A donor in a prolate valley and a magnetic field

The masses along x, y and z are 1, 1 and 2. In effective atomic units H = ½(p_x + A_x)² + ½(p_y + A_y)² + 0.25p_z² − 1/r, with A = 0.1(−y, x, 0) for a field B = 0.2. Enclose E, the lowest level with L_z = m = −2 and even parity under z → −z, in the 3D continuum.

Bounds are rounded outwards (lower ones down, upper ones up), and each ε up to which W ≥ 0 is proved is rounded down. Gaps and percentages come from the printed numbers.

Without the attraction the spectrum starts at E₀ = 0.1, the lowest Landau level.

Lowering every inverse mass to 0.5 and dropping the harmonic term leaves a Coulomb level with n = 3, so E ≥ −1/(2·0.5·3²) − 0.2 ≥ −0.3112. The kinetic energy contains 0.25(p_x² + p_y² + p_z²) and 0.25(p_x² + p_y²). Each can take part of the charge, as a Coulomb problem in 3 and 2 dimensions with n ≥ 3 and 5/2. Shares in the ratio 4.5 : 3.125 give E ≥ −1/15.25 − 0.2 ≥ −0.2656. From above, the trial function r² e^(−λr) with nℓ = 3d has ⟨H⟩ = (13/28)λ² − (1/3)λ − 0.2 + 0.06/λ², and λ = 0.71 gives E ≤ −0.0835.

To prove E ≥ ε, show that H − ε has no negative eigenvalue. For a share t of the kinetic energy, write H − ε = [t(p² + λ²)/2 − 1/r] + W. The bracket is diagonal in the Sturmians, which are Coulomb functions with the common exponent λ and ⟨1/r⟩ = 1. Its entries are tλn − 1, with n = radial nodes + ℓ + 1, so only the first few are negative. W is a sum of squares ‖Xψ‖². Projecting each Xψ on a few Sturmians can only lower it, and leaves a finite matrix (Bazley–Fox).

Take t = 0.5, λ = 0.48 and ε = −0.1077, so that W = 0.25|p_x − ip_y − 0.1i(x − iy)|² + 0.0025(x² + y²) + 0.0001 in this sector, where |X|² means X†X. Drop the last term, which is positive. Let c₁ to c₈ be ψ's coefficients on (nℓ) = 3d, 4d, 5d, 5g, 6d, 6g, 7d, 7g. The bracket is nonnegative on all others, and on these it gives
  −0.28c₁² − 0.04c₂² + 0.2c₃² + 0.2c₄² + 0.44c₅² + 0.44c₆² + 0.68c₇² + 0.68c₈².
Projected on n ≤ 5, the term in |p_x − ip_y − 0.1i(x − iy)|² adds
  0.1763(c₁ − 2.927c₂ + 3.231c₃ − 1.044c₄ − 1.509c₅ + 0.7130c₆ + 0.2369c₇ − 0.1380c₈)²
  + 0.001253(c₂ − 36.42c₃ − 1.085c₄ + 31.28c₅ − 12.52c₆ − 6.205c₇ + 3.615c₈)².
The term in x² + y² adds
  0.8138(c₁ − (√6/2)c₂ + (√21/7)c₃ − (5√7/42)c₄ − (√14/28)c₅ + (√70/84)c₆)²
  + 1.221(c₂ − (3√14/7)c₃ + (5√42/189)c₄ + (3√21/14)c₅ − 0.3524c₆ − (√21/21)c₇ + 0.1271c₈)²
  + 0.7053(c₃ − (31√6/52)c₅ + (3√6/13)c₇)²
  + 0.8163(c₄ − (7√10/26)c₆ + (2√55/65)c₈)²
  + 0.1643(c₅ − (2/3)c₇)²
  + 0.5260(c₆ − (√22/11)c₈)².
The sum has the diagonal 0.710, 3.91, 7.90, 1.33, 4.93, 2.00, 1.09, 0.858. Eliminating c₈ down to c₁ gives the pivots 0.858, 1.09, 1.67, 3.10, 0.914, 1.91, 0.951, 0.014. With no negative pivots, E ≥ −0.1077.

Now every square is projected on n ≤ N + 1. The upper bound is Rayleigh–Ritz's on n ≤ N, with its own λ, and both are checked in interval arithmetic.
N | functions | λ | t | lower | upper | gap/binding | seconds, given λ
3 | 1 | 0.95 | 0.26 | −0.0976 | −0.083 | 0.075 | 0.05
4 | 2 | 1 | 0.24 | −0.09429 | −0.0915 | 0.014 | 0.05
5 | 4 | 1.2 | 0.19 | −0.09404 | −0.09308 | 0.0050 | 0.06
7 | 9 | 1.2 | 0.19 | −0.0938892 | −0.093829 | 3.1e-4 | 0.05
9 | 16 | 1.5 | 0.13 | −0.09388576 | −0.0938809 | 2.5e-5 | 0.06
12 | 30 | 1.5 | 0.13 | −0.093885198 | −0.093885131 | 3.5e-7 | 0.07
The binding energy obeys 0.193885131 ≤ E₀ − E ≤ 0.193885198, and relative gaps use its lower end. The earlier lower bounds fall short of the best upper one by 112% (heaviest mass), 89% (split charge) and 7.1% (the worked projection).

At N = 9 and ε = −0.09388576, W = 0.435|p_x − ip_y − 0.1i(x − iy)|² + 0.00065(x² + y²) + 0.185p_z² + 0.00863576. Without the term in |p_x − ip_y − 0.1i(x − iy)|², the bound is −0.28; without x² + y², the bound is −0.109; without p_z², the bound is −0.112.

Keeping only the lowest angular momenta (up to max ℓ + 1 in the projections), at N = 9 and the same λ, with t searched afresh:
max ℓ | its weight in ψ at N = 12 (uncertified) | lower | upper
2 | 0.9987 | −0.09410 | −0.09368
4 | 0.0012 | −0.0938902 | −0.093865
6 | 7.1e-5 | −0.09388578 | −0.0938808

At N = 9 and λ = 1.5, a small t leaves more Sturmians with tλn < 1, and a large t makes W ≥ 0 fail sooner:
t | 1/(tλ) | W ≥ 0 is proved up to ε = | lower
0.01 | 66.7 | 0.0857 | none found
0.03 | 22.2 | 0.0572 | none found
0.07 | 9.52 | 0.0002 | −0.0938933
0.13 | 5.13 | −0.0853 | −0.09388576
0.26 | 2.56 | −0.2705 | −0.271

The best Ritz function's moments (uncertified), with the first trial's in brackets, are ⟨1/r⟩ ≈ 0.228 (0.237), ⟨x² + y²⟩ ≈ 22.0 (23.8), ⟨z²⟩ ≈ 3.99 (3.97), ⟨p_x² + p_y²⟩ ≈ 0.415 (0.432) and ⟨p_z²⟩ ≈ 0.0657 (0.0720).

Other levels, bounded the same way:
sector | level | lower | upper | level − E ≥ | ≤
m = 0, even in z | 1 | −0.61326 | −0.61324 | −0.51938 | −0.51935
m = 0, odd in z | 1 | −0.15728 | −0.15727 | −0.06340 | −0.06338
m = −1, even in z | 1 | −0.17418 | −0.17417 | −0.08030 | −0.08028

The sector's lowest level of H + gp_z² is concave in g, and its slope is the mean ⟨p_z²⟩. So the chords between lower bounds at ±g and E ≤ −0.093885131 enclose that mean.
g | lower at g | lower at −g | mean ≥ | ≤
0.07 | −0.089682476 | −0.099022956 | 0.060 | 0.074
0.007 | −0.093429805 | −0.094349682 | 0.0650 | 0.0664
0.0008 | −0.093832701 | −0.093937814 | 0.06553 | 0.06586